Young-diagram inequalities for the SU(3) sawtooth chain

For each n ∈ ℤ, the sites aₙ and bₙ have three states (colours), P swaps two sites, and

H = Σₙ [P(aₙ, bₙ) + P(bₙ, aₙ₊₁) + 2 P(aₙ, aₙ₊₁)].

Bound the ground-state energy per cell, e, in exact rationals.

Bounds and percentage ranges are rounded outwards (lower ends down, upper ends up), but values after ≈ are rounded to the nearest. The gap and percentages come from the printed bounds.

Averaged over n, let x = ⟨P(aₙ, bₙ) + P(bₙ, aₙ₊₁)⟩/2 and y = ⟨P(aₙ, aₙ₊₁)⟩, so that e = 2x + 2y. A block here is two groups of sites, with one coupling inside each and one between them. The sum P(A) of all swaps in a group equals Σ(column − row) over the boxes of its Young diagram, which has at most three rows and is written by row lengths. The swaps across are P(A; B) = P(A ∪ B) − P(A) − P(B), and α⊗β → γ gives the diagrams of A, B and A ∪ B. A block's lowest level, averaged over its images under the lattice's symmetries, is a linear inequality on the means, and a linear program combines these.

Single bonds give x ≥ −1 and y ≥ −1, so e ≥ −2 − 2 = −4. Such blocks of three gain nothing in x and y alone.

Blocks of four sites:
- P(a₁, b₁, a₃; a₂) is least for [21]⊗[1] → [211], at −2 − 0 = −2, so x + 2y ≥ −2 (the last optimum had −3).
- P(a₁, b₁, b₂; a₂) is least for [21]⊗[1] → [211], at −2 − 0 = −2, so 2x + y ≥ −2 (was −3).
Then e = (2/3)(x + 2y) + (2/3)(2x + y) ≥ −4/3 − 4/3 = −8/3 ≈ −2.6667. An optimal point is x = −2/3, y = −2/3.

Blocks of five sites:
- P(a₁, b₁, b₂, a₃; a₂) is least for [22]⊗[1] → [221], at −2 − 0 = −2, tied with [31]⊗[1] → [311], so x + y ≥ −1 (was −4/3).
Then e = 2(x + y) ≥ −2. An optimal point is x = −4/5, y = −1/5. Such blocks of six gain nothing in x and y alone.

All two-group blocks of up to six among seven consecutive sites (ordered a₁, b₁, a₂, …), with 9 unknowns, stay at −2.

From above, take products of antisymmetrized blocks. A swap is −1 inside one, and between blocks its mean is the chance of equal colours. Periods of 1, 2, 3 and 4 cells were searched.
- Single sites, repeated every two cells: give colour 1 to a₁, colour 2 to b₁, b₂ and colour 3 to a₂. Then x = 0 and y = 0, so e ≤ 0.
- Pairs, repeated every two cells: antisymmetrize a₁a₂ in colours {1, 2}; give colour 3 to b₁, b₂. Then x = 0 and y = (−1 + 1/2)/2 = −1/4, so e ≤ −1/2 = −0.5.
- Up to three sites, repeated every two cells: antisymmetrize a₁b₁a₂ in a singlet; give colour 1 to b₂. Then x = (−2×1 + 2×1/3)/4 = −1/3 and y = (−1 + 1/3)/2 = −1/3, so e ≤ −4/3 ≈ −1.3333.

Numerically, weighted clusters of 9 sites certify e ≥ −1.960 (2 s), and a matrix-product state of bond dimension 32 certifies e ≤ −1.872 (2 s). The gap between the rational bounds −2 and −4/3 is 2/3, about 21% of the best upper bound's depth below the infinite-temperature energy of 4/3. By the numerical bounds, the rational lower bound's own error is 6 to 20% of that gap.

The matrix-product state has x = −0.525 and y = −0.411 (uncertified).

With coupling J on the y bonds, e = 2x + Jy. Other blocks then matter too:
- 2P(a₁, a₂; b₁) − P(a₁, a₂) is least for [11]⊗[1] → [111], at 2(−3 + 1) − (−1) = −3, tied with [2]⊗[1] → [21], so 4x − y ≥ −3.

J | optimal x, y | e ≥
0 to 2 | −4/5, −1/5 | −8/5 − (1/5)J
2 to 4 | 0, −1 | −J